The scattering parameter of the potential sech⁴(r) in two dimensions, |m| = 1, bounded by its Born series

In the continuum in two dimensions, H = −∇² + g v(r) (ħ = 1, mass ½), with v(r) = sech⁴(r). At zero energy and |m| = 1 the radial function R approaches r − a/r. How tightly do N Born terms confine a at g = 40 and g = −7, and what changes with |m| = 2?

Bounds are rounded outwards (lower ones down, upper ones up), as is the limit on the eigenvalues x, but coefficients in formulas go to the nearest. Percentages, except shares of μ, come from the printed numbers.

In the Born series a = m₀g − m₁g² + m₂g³ − …, each order inserts v and the zero-energy Green function min(r, s)/(2 max(r, s)) once more. Piecewise Taylor polynomials enclose these nested integrals in 0.4 s:

m₀ = ∫ r³ v dr/2 ≈ 0.1041977
m₁ ≈ 0.007053834, m₂ ≈ 0.0005754538, m₃ ≈ 0.00004860559, m₄ ≈ 4.139326×10⁻⁶, m₅ ≈ 3.532569×10⁻⁷, m₆ ≈ 3.016451×10⁻⁸

These are moments of a positive measure μ on the eigenvalues x of the Birman–Schwinger kernel K = √v (−∇²)⁻¹ √v, and a = ∫ g dμ/(1 + gx). Here Tr K ≈ 0.14772 and Tr K² ≈ 0.0080283, which exceeds each x², so 0 < x < 1/11.1. For g > −11.1, Jensen's inequality for dμ shows that 0.104198g/(1 + 0.0676966g) is below a for repulsion and above it for attraction. For x dμ it gives a ≤ 0.104198g − 0.00705383g²/(1 + 0.0815803g). For (1 − 11.1x)dμ, whose mean is (m₁ − 11.1m₂)/(m₀ − 11.1m₁) ≈ 0.0257256, it gives a ≥ 0.0362521g/(1 + 0.0257256g) + 0.0679456g/(1 + 10g/111). With m₀m₂ − m₁² ≈ 0.000010204, m₀m₃ − m₁m₂ ≈ 1.0054×10⁻⁶ and m₁m₃ − m₂² ≈ 1.1709×10⁻⁸, the two-point Gauss rule sharpens the first formula to (0.104198g + 0.00321273g²)/(1 + 0.0985296g + 0.00114741g²). Decimals are shown rounded, while these formulas, the Born sums and the bounds use unrounded ones. The tables use such rules for N moments, fixing nodes at the ends of the range as needed (Radau, Lobatto), and gaps are relative to a as found by direct integration.

At g = 40 the series diverges, its radius being below m₀/m₁ ≈ 14.77:
N | Born sum | lower | upper | gap
1 | 4.168 | 0.90 | 4.17 | 235%
2 | −7.118 | 1.12 | 1.72 | 43%
3 | 29.71 | 1.305 | 1.53 | 16%
4 | −94.72 | 1.373 | 1.452 | 5.7%
5 | 329.1 | 1.379 | 1.3938 | 1.1%
6 | −1118 | 1.38959 | 1.3926 | 0.22%
7 | 3824 | 1.38969 | 1.390023 | 0.024%
Direct integration (uncertified) gives 1.389971, so the upper bound has 79% of the slack at N = 4.

At g = −7 the sector has no bound state, since 7 < 11.1:
N | Born sum | lower | upper | gap
1 | −0.7294 | −1.98 | −0.72 | 81%
2 | −1.075 | −1.67 | −1.38 | 19%
3 | −1.272 | −1.598 | −1.535 | 4.0%
4 | −1.389 | −1.576 | −1.5605 | 0.99%
5 | −1.459 | −1.5638 | −1.561922 | 0.12%
6 | −1.500 | −1.56213 | −1.5620028 | 0.0081%
Direct integration (uncertified) gives −1.5620051, so the four-term sum misses by 11% and the Gauss rule by 0.096%.

With |m| = 2, R approaches r² − a/r²:
m₀ = ∫ r⁵ v dr/4 ≈ 0.08822137
m₁ ≈ 0.001250761, m₂ ≈ 0.00003043193, m₃ ≈ 8.482596×10⁻⁷
Now Tr K ≈ 0.073858 and Tr K² ≈ 0.0011629, so 0 < x < 1/29. For g > −29, 0.0653913g/(1 + 0.00708835g) + 0.0228301g/(1 + g/29) ≤ a ≤ 0.0882214g − 0.00125076g²/(1 + 0.0243307g). At g = 40 that is 2.421 ≤ a ≤ 2.515, around the integrated 2.4658, a gap of 3.8% instead of 16%. The Gauss rule (0.0882214g + 0.00164481g²)/(1 + 0.0328217g + 0.000120380g²) gives a ≥ 2.4588. Numerically, the largest x is 1/33.29 instead of 1/11.71, and its share of μ 34% instead of 75%.